Two-sided bounds on the two lowest ¹G levels of the two-electron ion with Z = 1.25

Two electrons move in continuous space around a fixed nucleus of charge 1.25. In atomic units,
H = p₁²/2 + p₂²/2 − 1.25/r₁ − 1.25/r₂ + 1/r₁₂.
The ¹G sector has L = 4, even parity and symmetry in the positions of 1 and 2. Its continuum starts at E∞ = −0.78125, the 1s energy of the one-electron ion. Enclose its lowest levels E₁ ≤ E₂, relative to the binding energies Bₖ = E∞ − Eₖ.

Bounds and the final ranges are rounded outwards (lower ends down, upper ends up). Gaps, shortfalls and percentages in the text come from the printed numbers, unless stated otherwise.

Dropping the repulsion. Removing the positive term 1/r₁₂ lowers every level and leaves the hydrogenic energies −0.78125/n₁² − 0.78125/n₂², of which those with both particles above 1s lie in the continuum. So E₁ ≥ −0.81250000 (1s5g), E₂ ≥ −0.80295139 (1s6g), E₃ ≥ −0.79719388 (1s7g) and E₄ ≥ −0.79345704 (1s8g). These products are symmetrized. The radial functions begin 1s ∝ exp(−1.25r), 5g ∝ r⁴ exp(−0.25r), 6g ∝ r⁴(1 − (1/24)r) exp(−(5/24)r), 7g ∝ r⁴(1 − (1/14)r + 0.00116r²) exp(−(5/28)r) and 8g ∝ r⁴(1 − 0.09375r + 0.00266r² − 2.31e-5r³) exp(−0.15625r).

Bazley's projection. Part of the repulsion can be put back: summed over the lowest j of these states, Cauchy–Schwarz gives 1/r₁₂ ≥ Σ |m⟩(D⁻¹)ₘₙ⟨n| with Dₘₙ = ⟨m|r₁₂|n⟩. For 1s5g, 1s6g, 1s7g and 1s8g,
D ≈ [22.0, −6.01, −2.08, −1.13; −6.01, 35.2, −9.77, −3.54; −2.08, −9.77, 50.8, −13.7; −1.13, −3.54, −13.7, 68.8],
D⁻¹ ≈ [0.0487, 0.00977, 0.00446, 0.00219; 0.00977, 0.0325, 0.00755, 0.00334; 0.00446, 0.00755, 0.0227, 0.00497; 0.00219, 0.00334, 0.00497, 0.0157],
whose diagonal keeps 97%, 94%, 89% and 81% of their mean repulsions 0.0500, 0.0347, 0.0255 and 0.0195. Adding such a matrix, unrounded, to the j energies and diagonalizing gives the bounds below, for some of the j tried. States left out keep their energies, and are named in brackets where they set a bound.
j | up to | E₁ ≥ | E₂ ≥ | E₃ ≥
1 | 1s5g | −0.80295139 (1s6g) | −0.79719388 (1s7g) | −0.79345704 (1s8g)
2 | 1s6g | −0.79719388 (1s7g) | −0.79345704 (1s8g) | −0.79089507 (1s9g)
3 | 1s7g | −0.79345704 (1s8g) | −0.79089507 (1s9g) | −0.78906250 (1s10g)
4 | 1s8g | −0.79089507 (1s9g) | −0.78906250 (1s10g) | −0.78770662 (1s11g)
24 | 1s28g | −0.78250090 | −0.78217896 (1s29g) | −0.78211858
25 | 1s29g | −0.78250090 | −0.78211858 | −0.78211806 (1s30g)
27 | 1s31g | −0.78250090 | −0.78211858 | −0.78201294 (1s32g)
29 | 1s33g | −0.78250090 | −0.78211858 | −0.78192583 (1s34g)
30 | 1s34g | −0.78250090 | −0.78211858 | −0.78188808
31 | 1s35g | −0.78250090 | −0.78211858 | −0.78188808

Temple and Lehmann. Take the bound on E₃, rounded down, as ρ = −0.781889. No level lies between E₂ and ρ, so (H − E₂)(H + 0.781889) ≥ 0. Any ψ with ⟨H⟩ < −0.781889 and variance σ² then gives E₂ ≥ ⟨H⟩ − σ²/(−0.781889 − ⟨H⟩). Temple's bound uses the second Rayleigh–Ritz function, and Lehmann's the function that maximizes the right-hand side, among
ψ = [w₂⁴P(Ω) + w₁w₂³P(Ω − 2) + w₁²w₂²P(Ω − 4) + w₁³w₂P(Ω − 6) + w₁⁴P(Ω − 8)] exp(−1.25r₁ − 0.037r₂) + [w₂⁴P(Ω − 2) + w₁w₂³P(Ω − 3)] exp(−0.96r₁ − 0.96r₂) + (1 ↔ 2),
where wⱼ = xⱼ + iyⱼ, and each P(n) is any polynomial of degree n in r₁, r₂, r₁₂ (absent for n < 0). For φ = w₂⁴ exp(−1.25r₁ − 0.037r₂), with θᵢ the angle at particle i,
Hφ/φ ≈ −0.78193 − 1.065/r₂ + 1/r₁₂,
[H, r₁₂]φ/φ ≈ −6/r₁₂ + 1.25 cos θ₁ + 0.037 cos θ₂ + 4w₁/(w₂r₁₂),
so a factor 1 + 0.5r₁₂ cancels φ's pole at r₁₂ = 0. The table gives the Ritz upper bound, that function's variance, the two lower bounds, and the gap from Lehmann to Ritz.
Ω | terms | Ritz | σ² | Temple | Lehmann | gap/B₂ | seconds
1 | 4 | −0.7820999 | 8.75e-9 | −0.782142 | −0.782139 | 0.045 | 0.02
2 | 12 | −0.7821168 | 6.29e-9 | −0.782145 | −0.782130 | 0.015 | 0.04
3 | 29 | −0.7821180 | 4.11e-9 | −0.782136 | −0.7821195 | 0.0017 | 0.1
4 | 60 | −0.7821180 | 2.38e-9 | −0.782129 | −0.7821194 | 0.0016 | 0.3
5 | 110 | −0.7821180 | 1.33e-9 | −0.7821239 | −0.7821192 | 0.0014 | 0.7
6 | 185 | −0.78211806 | 7.47e-10 | −0.7821214 | −0.78211904 | 0.0011 | 2
7 | 291 | −0.78211806 | 4.23e-10 | −0.7821200 | −0.78211885 | 9.1e-4 | 5
Interval arithmetic certifies −0.78211885 ≤ E₂ ≤ −0.78211806, and the upper bound gives the scale B₂ ≈ 0.0008681.

A certificate of 9 terms:
ψ = (1 + 0.00044r₁₂ + 0.00051r₂² − 0.00028r₁r₂ + 0.00028r₁r₁₂ − 0.0000015r₁₂² − 0.0000038r₂³ + 0.0000019r₁r₂² − 0.0000019r₁r₂r₁₂) w₂⁴ exp(−1.25r₁ − 0.037r₂) + (1 ↔ 2)
has ⟨H⟩ ≈ −0.78200027 and σ² ≈ 1.3266e-8. Subtracting 1.3266e-8/0.00011127 gives E₂ ≥ −0.7821195, which is 0.0017 B₂ short of the upper bound. Refitting without each term in turn, with unrounded coefficients, multiplies the shortfall by 1.2, 1.5, 2.9, 1.5, 1.5, 1.6, 7.6, 1.6, 1.6. With so few terms the bound is still weaker than Bazley's −0.78211858.

Where the slack in E₂ is. By quadrature, each range of the larger distance holds these shares of the Ritz function's probability and variance:
max(r₁, r₂) | probability at Ω = 5 | σ² at Ω = 2 | σ² at Ω = 5
below 0.4 | < 0.1% | < 0.1% | < 0.1%
0.4 to 8 | < 0.1% | < 0.1% | 0.4%
8 to 200 | 62.6% | 85.3% | 79.1%
200 to 400 | 37.4% | 14.5% | 12.6%
above 400 | < 0.1% | 0.2% | 7.9%

Level 1. The lower bound on E₂, rounded down, now serves as ρ = −0.782119, with
ψ = [w₂⁴P(Ω) + w₁w₂³P(Ω − 2) + w₁²w₂²P(Ω − 4) + w₁³w₂P(Ω − 6) + w₁⁴P(Ω − 8)] exp(−1.25r₁ − 0.075r₂) + [w₂⁴P(Ω − 2) + w₁w₂³P(Ω − 3)] exp(−0.96r₁ − 0.96r₂) + (1 ↔ 2). Its first term has Hφ/φ ≈ −0.78406 − 0.875/r₂ + 1/r₁₂.
Ω | terms | Ritz | σ² | Temple | Lehmann | gap/B₁ | seconds
0 | 1 | −0.782187 | 4.55e-7 | −0.7889 | −0.7889 | 5.4 | 0.01
1 | 4 | −0.782438 | 1.03e-7 | −0.78277 | −0.78263 | 0.15 | 0.02
2 | 12 | −0.782487 | 2.74e-8 | −0.782562 | −0.782511 | 0.019 | 0.06
3 | 29 | −0.7824979 | 6.50e-9 | −0.782516 | −0.7825014 | 0.0028 | 0.1
4 | 60 | −0.78249971 | 1.53e-9 | −0.7825038 | −0.78250026 | 4.4e-4 | 0.4
5 | 110 | −0.78249998 | 3.55e-10 | −0.78250092 | −0.78250009 | 8.8e-5 | 0.8
6 | 185 | −0.782500014 | 7.88e-11 | −0.78250023 | −0.782500040 | 2.1e-5 | 2
7 | 291 | −0.7825000178 | 1.36e-11 | −0.782500054 | −0.7825000253 | 6.0e-6 | 7
So −0.7825000253 ≤ E₁ ≤ −0.7825000178, and the upper bound gives the scale B₁ ≈ 0.001250.

A certificate of 8 terms:
ψ = (1 + 0.1r₂ + 0.0022r₁₂ − 0.00086r₂² − 0.00091r₁r₂ + 0.00091r₁r₁₂ − 0.000005r₁₂² + 0.000018r₂³) w₂⁴ exp(−1.25r₁ − 0.075r₂) + (1 ↔ 2)
has ⟨H⟩ ≈ −0.78249386 and σ² ≈ 3.07e-9. Subtracting 3.07e-9/0.00037486 gives E₁ ≥ −0.7825021, which is 0.0017 B₁ short of the upper bound. Refitted without each term in turn, the shortfall grows by factors of 1.4, 2.6, 2.2, 1.3, 5.8, 5.8, 1.2, 5.1. With so few terms the bound is still weaker than Bazley's −0.78250090.

What mattered for E₁. With the space at Ω = 5 restricted in one way at a time, the unrounded bounds lie this far from the unrounded Ritz value at Ω = 7, in units of B₁:
restriction | terms | Ritz above | Lehmann below
full space | 110 | 2.9e-5 | 5.1e-5
without exp(−0.96r₁ − 0.96r₂) | 80 | 3.0e-5 | 5.6e-5
no r₁₂ in P | 50 | 3.7e-5 | 0.013
even powers of r₁₂ in P | 70 | 2.9e-5 | 3.8e-4
P linear in r₁₂ | 81 | 2.9e-5 | 5.3e-5
P quadratic in r₁₂ | 98 | 2.9e-5 | 5.1e-5
only the factor w₂⁴ | 76 | 2.9e-5 | 5.5e-5
exact cusps for each factor and exponential | 82 | 3.5e-5 | 0.0070

Uncertified moments of three trial functions for E₁, where a cusp is the mean logarithmic slope of ψ at contact:
function | Ritz, Ω = 2 | Lehmann, Ω = 2 | Ritz, Ω = 7
⟨r₁⟩ = ⟨r₂⟩ | 52.07 | 49.01 | 55.60
⟨r₁₂⟩ | 102.9 | 96.82 | 110.0
⟨1/r₁₂⟩ | 0.01050 | 0.01119 | 0.01000
cusp in r₁ (Kato's value: −1.25) | −1.250 | −1.250 | −1.250

Bazley's slack. At j = 31, with an eigenvector of about 0.555 1s9g − 0.554 1s8g − 0.399 1s10g + 0.382 1s7g + …, the bound E₁ ≥ −0.78250090 falls short of the best upper bound by 7.1e-4 B₁. By the unrounded bounds, adding the single state 2p4f recovers 0.15% of the shortfall, 2s5g 0.0030%, 2p5f 1.8% and 3p4f 0.022%. Adding 3d² or 3d4d recovers under 0.001%. These gains needn't add, and these states together recover 1.9%.

What follows. Far out, the outer electron feels −0.25/r, so B = 0.03125/ν² defines an effective quantum number ν. For E₂ Lehmann's bound is not the best one, and the better one is used for Bₖ. One unit of energy is about 27.211 eV, and the approximate values come from the lower ends. The last 3 columns show how far each lower bound falls short of the best upper one, divided by that level's scale.
k | Bₖ | ≈ Bₖ in eV | ν | no repulsion | Bazley | Lehmann
1 | 0.0012500178 to 0.0012500253 | 0.0340 | 4.99994 to 4.99997 | 24 | 7.1e-4 | 6.0e-6
2 | 0.00086806 to 0.00086858 | 0.0236 | 5.998 to 6.000 | 24 | 6.0e-4 | 9.1e-4